Proving the ground-state spin of a C₈H₆ anion with one triangle and one pentagon as a site energy varies

The neutral parent is C₈H₆, with the SMILES [CH2]C1=CC([CH2])=C2C=C12. Its eight carbons, numbered in that order, have one π orbital each, and the nine bonds are 1–2–3–4–5, 6–7–8, 2–8, 4–6 and 6–8. The Hamiltonian is H = −t Σ hᵢⱼ + U Σ nᵢ↑nᵢ↓, where hᵢⱼ = Σσ (c†ᵢσ cⱼσ + h.c.) hops along a bond. Here t = 1 and U = 2, so energies are in units of t.

Let H(λ) be this Hamiltonian with the energy of atoms 1 and 5 raised by λ. E(S) is the finite model's lowest energy with nine electrons and total spin S. Which spin is lowest at each point of 0 ≤ λ ≤ 4?

Lower bounds are rounded down, intervals where the spin is proved are rounded inwards, and those that contain a crossing outwards. Percentages come from the printed intervals.

Values on a grid prove nothing in between, but each E is a minimum of functions linear in λ, and so is concave. It therefore lies above the chord through any two lower bounds, between their points, and below the straight line ⟨H(λ)⟩ of any one trial state, whose slope is that state's occupation of the shifted sites. The lower bounds below come from verified Cholesky factorizations (the numbers of multiplets are 2352 for S = 1/2 and 1344 for S = 3/2; 27 s in all), and the lines from the lowest state at each point, rounded upwards.

λ | E(1/2) ≥ | line above E(1/2) | E(3/2) ≥ | line above E(3/2) | other spins ≥
0 | −5.1271 | −5.127 + 2.5473λ | −4.9703 | −4.9702 + 2.1765λ | −2.7022
0.5 | −3.9514 | −5.0005 + 2.0983λ | −3.9173 | −4.9364 + 2.0386λ | −1.6900
1 | −2.9395 | −4.8893 + 1.95λ | −2.9316 | −4.8328 + 1.9014λ | −0.7098
1.2 | −2.5556 | −4.8214 + 1.8882λ | −2.5575 | −4.7638 + 1.8387λ | −0.3274
1.5 | −2.0043 | −4.6807 + 1.7844λ | −2.0218 | −4.6151 + 1.729λ | 0.2336
1.8 | −1.5025 | −4.2748 + 1.5403λ | −1.5227 | −4.3915 + 1.5939λ | 0.7763
2 | −1.2095 | −3.9819 + 1.3863λ | −1.2143 | −4.1903 + 1.4881λ | 1.1256
2.4 | −0.7205 | −3.2736 + 1.0639λ | −0.6665 | −3.6556 + 1.2456λ | 1.7880
3 | −0.1995 | −2.2941 + 0.6983λ | −0.0337 | −2.6449 + 0.8705λ | 2.6799
4 | 0.3033 | −1.1026 + 0.3515λ | 0.5974 | −1.1651 + 0.4407λ | 3.9463

The lines above E(1/2) from λ = 3 and 4 meet at λ ≈ 3.4357, at a height of 0.1050. The nearest rival chord, under E(3/2), is at 0.2413 there and clears both ends too, so S = 1/2 on that whole interval. Between λ = 2.4 and 2, the chord under E(3/2) minus the line −3.2736 + 1.0639λ above E(1/2) goes from 0.05374 to −0.0685, which gives S = 1/2 from 2.4 down to 2.225. Between λ = 1.2 and 1, the chord under E(1/2) minus the line −4.7638 + 1.8387λ above E(3/2) goes from 0.00176 to −0.0144, which gives S = 3/2 from 1.2 down to 1.179. The points were chosen one at a time, each near the middle of a long stretch that was still open. Using every interval's chords and the lines from its two ends, they decide this much:

point added | proved | share of the range left open
0 and 4 | S = 1/2 on (0, 0.13) and (3.72, 4) | 90%
2 | S = 1/2 on (0, 0.234) and (3.47, 4); S = 3/2 on (1.991, 2.006) | 81%
1 | S = 1/2 on (0, 0.308), (0.914, 1.033) and (3.47, 4); S = 3/2 on (1.981, 2.006) | 75%
3 | S = 1/2 on (0, 0.308), (0.914, 1.033) and (2.657, 4); S = 3/2 on (1.981, 2.009) | 55%
1.5 | S = 1/2 on (0, 0.308), (0.914, 1.059) and (2.657, 4); S = 3/2 on (1.378, 1.624) and (1.955, 2.009) | 48%
2.4 | S = 1/2 on (0, 0.308), (0.914, 1.059) and (2.225, 4); S = 3/2 on (1.378, 1.624) and (1.955, 2.017) | 37%
0.5 | S = 1/2 on (0, 1.059) and (2.225, 4); S = 3/2 on (1.378, 1.624) and (1.955, 2.017) | 21%
1.8 | S = 1/2 on (0, 1.059) and (2.225, 4); S = 3/2 on (1.378, 2.017) | 13%
1.2 | S = 1/2 on (0, 1.096) and (2.225, 4); S = 3/2 on (1.179, 2.017) | 7.3%

The doublet and the quartet cross somewhere in 1.096 ≤ λ ≤ 1.179. At λ = 1.2 their lines' slopes are 1.8882 and 1.8387, so raising λ favours the quartet. The quartet and the doublet cross somewhere in 2.017 ≤ λ ≤ 2.225. At λ = 2 their lines' slopes are 1.4881 and 1.3863, so raising λ favours the doublet.